Relaxation of a shock in a biased exclusion process with up to 2 particles a site

A particle hops from a site with a to a neighbour with b at rate u(a)v(b) times 9/10 to the right and 1/10 to the left, where u(1…2) = 3, 1 and v(0…1) = 1, 4. Detailed balance makes minus the generator similar to a symmetric H = Σhᵢ on the infinite chain. Bound Δ, the infimum of its positive spectrum over finite changes to the empty chain, the full chain and the kink that is empty on the left and full on the right.

All bounds are rounded outwards (lower ones down, upper ones up). The percentage width comes from the printed bounds, as does the percentage after “at least”, which is rounded down.

By occupations, minus the generator has these nonzero blocks on one bond:
01 10: [[3,−3], [−27,27]]/10, eigenvalues 0, 3
02 11 20: [[1,−1,0], [−108,120,−12], [0,−9,9]]/10, characteristic polynomial x(100x² − 1300x + 993), eigenvalues 0, (65 − 4√202)/10, (65 + 4√202)/10
12 21: [[2,−2], [−18,18]]/5, eigenvalues 0, 4
The largest eigenvalue of any block is at most 61/5. The slowest blocks on two bonds are
001 010 100: [[3,−3,0], [−27,30,−3], [0,−27,27]]/10, eigenvalues 0, 21/10, 39/10
002 011 020 101 110 200: [[1,−1,0,0,0,0], [−108,123,−12,−3,0,0], [0,−9,10,0,−1,0], [0,−27,0,30,−3,0], [0,0,−108,−27,147,−12], [0,0,0,0,−9,9]]/10, eigenvalues 0, 0.744, 0.906, 2.87, 12.6, …
012 021 102 111 120 201 210: [[7,−4,−3,0,0,0,0], [−36,37,0,−1,0,0,0], [−27,0,28,−1,0,0,0], [0,−108,−108,240,−12,−12,0], [0,0,0,−9,13,0,−4], [0,0,0,−9,0,12,−3], [0,0,0,0,−36,−27,63]]/10, eigenvalues 0, 0.759, 1.24, 2.97, 4.13, …
022 112 121 202 211 220: [[1,−1,0,0,0,0], [−108,124,−4,−12,0,0], [0,−36,40,0,−4,0], [0,−9,0,10,−1,0], [0,0,−36,−108,156,−12], [0,0,0,0,−9,9]]/10, eigenvalues 0, 0.752, 0.906, 3.74, 12.7, …
122 212 221: [[2,−2,0], [−18,20,−2], [0,−18,18]]/5, eigenvalues 0, 14/5, 26/5

Upper bounds. A lone particle or hole has the band w(1 − (3/5)cos k), with w = 3 or 4, so Δ ≤ 6/5. A kink's sector has exactly one zero mode, so by min–max the second level of any truncation is at least Δ. The configurations …0022…, …001122…, …0010122…, …002022…, …0012122… give [[1,−1,0,0,0], [−108,127,−3,−12,−4], [0,−27,37,0,0], [0,−9,0,11,0], [0,−36,0,0,47]]/10, whose lowest level is about 0.00345 and whose second is at most 1.02. A droplet, a few particles in the empty chain or holes in the full one, has no zero mode, so its first level counts. It is taken up to translation, at k = 0. Keeping more and more configurations:
sector of | configurations kept | Δ ≤ | seconds, including any abandoned larger truncations
…0022… | 5, 19, 147 | 1.02, 0.794, 0.700 | 0.7
…00122… | 6, 22, 164 | 2.32, 0.841, 0.710 | 0.7
…00200… | 3, 5, 9, 15, 31 | 0.6849, 0.6828, 0.68271, 0.68271, 0.68271 | 0.04
…002100… | 8, 19, 53, 134, 526 | 0.935, 0.898, 0.897, 0.897, 0.897 | 1
…22022… | 3, 5, 9, 15, 31 | 0.703, 0.701, 0.701, 0.701, 0.701 | 0.04
…220122… | 8, 19, 53, 134, 526 | 0.937, 0.927, 0.926, 0.926, 0.926 | 1

Lower bounds. Let εₘ be the least nonzero level of m consecutive terms with open ends. Terms more than 1 apart commute, so their products are ≥ 0, and ‖h‖ ≤ 61/5. Squaring the block and adding its translates, as Knabe did, then gives Δ ≥ (mεₘ − 61/5)/(m − 1), which no length below makes positive. More flexibly, a semidefinite program makes Σᵢⱼhᵢhⱼ/(m − |i − j|) − γΣhᵢ/m + Y⊗1 − 1⊗Y ≥ 0 on the block, where Y acts on the excited states of m − 1 terms, within each class of strings that they connect. Over all translates Y cancels and only distant products are missing, so H² ≥ γH and Δ ≥ γ.
m | largest matrix | εₘ ≥ | particles in it | unknowns in Y | γ | seconds
2 | 7 | 0.7443 | 2 | 5 | 0.163 | 0.03
3 | 19 | 0.7171 | 4 | 57 | 0.666 | 0.06
4 | 51 | 0.7027 | 4 | 513 | 0.6789 | 0.3
5 | 141 | 0.6960 | 4 | 4355 | 0.68171 | 26
6 | 393 | 0.6923 | 4 | – | not run | 0.3

What mattered at m = 4. Each version of that inequality is limited by a worst block state (uncertified), whose products at distance 0, 1, … add up to about the best γ, in units of its energy. With Y = 0 it has 14, 37, 36, 13% of its energy on successive terms, whereas Y forces equal shares.
version | % of its energy in the leading parts of h, by particles n on the bond | products by distance | γ
Y = 0 | n = 2: 93, n = 3: 7 | 1.256, −0.707, 0.001, ≈0 | 0.549
no products beyond distance 1 | n = 2: 95, n = 3: 3, n = 1: 2 | 1.064, −0.482 | 0.582
full | n = 2: 92, n = 1: 8, the rest: <1 | 1.092, −0.415, 0.001, 0.001 | 0.6789

So 0.68171 ≤ Δ ≤ 0.68271, a width of 0.15% of the upper bound. The sector of …00200… therefore has a level at least 43% below the lone particle's and hole's bands.